Exact dimer ground states of a spin-(½, ½, 3/2) chain with one dimer and a lone spin per cell

Each cell n ∈ ℤ has spins aₙ, bₙ and cₙ of lengths ½, ½ and 3/2 (ħ = 1), in that order. With Tₙ = aₙ + bₙ,

H = D + λV, D = Σₙ 0.5 Tₙ², V = Σₙ [cₙ·Tₙ₊₁ + cₙ·Tₙ + 2 aₙ₊₁·Tₙ + bₙ₊₁·Tₙ].

Singlets on these dimers have energy 0. Bracket the range −λ₋ ≤ λ ≤ λ₊ in which no state is lower.

Bounds are rounded outwards (lower ones down, upper ones up), but values after ≈ are rounded to the nearest. Percentages come from the printed bounds.

If C is a spin, or a sum of spins, outside a dimer of total spin T, and has length at most ℓ, then −r T²/2 ≤ C·T ≤ ℓ T²/2, with r = 1 for ℓ = ½ and ℓ + 1 otherwise, the triplet being the worst case. H ≥ 0 as long as each dimer's term in D pays for its terms in λV.

For λ > 0, the terms of V, grouped by dimer, obey (cₙ₋₁ + cₙ + aₙ₊₁ + bₙ₊₁)·Tₙ + aₙ₊₁·Tₙ ≥ −(5 + 1) Tₙ²/2, so λ₊ ≥ 1/6. H is also the sum of the translates of

0.42 T₂² + 0.08 T₃² + λ[0.7 c₁·T₂ + 0.3 c₂·T₃ + c₂·T₂ + 2 a₃·T₂ + b₃·T₂],

which on c₁…b₃ first turns negative at |λ| = 0.3258 for total spin 0, 0.2133 for 1, 0.2100 for 2 and 0.2093 for 3 (and no sooner for any other), so λ₊ ≥ 0.209.

Any state with ⟨λV⟩ < 0 wins once |λ| > ⟨D⟩/|⟨V⟩|. Trial states that gained little or nothing are left out. As a product state that repeats every two cells, couple a₁ with b₁ to a singlet, so that ⟨a₁·b₁⟩ = −3/4; couple c₁ with a₂ to total spin 1, pointing up, so that ⟨c₁·a₂⟩ = −5/4, ⟨cᶻ₁⟩ = 5/4 and ⟨aᶻ₂⟩ = −1/4; likewise c₂ with b₂, pointing up. Per cell this has ⟨D⟩ = 13/32 and ⟨V⟩ = −25/16, so λ₊ ≤ 13/50 ≈ 0.2600. The best state of a finite run, with singlets and unpolarized lone spins elsewhere, gives λ₊ ≤ 1/4 on c₁…c₂ (total spin 2), 0.2414 on c₁…b₃ (2), 0.2384 on c₁…c₃ (5/2) and 0.2377 on c₁…b₄ (5/2). The shares printed above for c₁…b₃ are rounded, so its optimized bound below is higher. Sharing each term among its copies in a cluster, equally or optimally, gives these lower bounds on λ₊:

best cluster tried of each length | equal shares | optimized | short of 0.2377 by | time
a₁…b₂ | 0.1779 | 0.186 | 22% | 0.03 s
c₁…b₃ | 0.153 | 0.210 | 12% | 0.04 s
a₁…a₃ | 0.138 | 0.218 | 8.3% | 0.06 s
c₁…a₄ | 0.1909 | 0.225 | 5.3% | 0.2 s
c₁…b₄ | 0.183 | 0.227 | 4.5% | 1 s
a₁…a₄ | 0.161 | 0.2289 | 3.7% | 6 s

So 0.2289 ≤ λ₊ ≤ 0.2377. The lower bound comes from the row a₁…a₄, and the upper from the finite run c₁…b₄, by separate certificates that are not printed.

For λ < 0, the terms of −V, grouped by dimer, obey −(cₙ₋₁ + cₙ + aₙ₊₁ + bₙ₊₁)·Tₙ − aₙ₊₁·Tₙ ≥ −(4 + 1/2) Tₙ²/2, so λ₋ ≥ 2/9.

As a product state that repeats every cell, point a₁, b₁, c₁ up. Per cell this has ⟨D⟩ = 1 and ⟨V⟩ = 9/2, so λ₋ ≤ 2/9 ≈ 0.2222. So λ₋ = 2/9 exactly.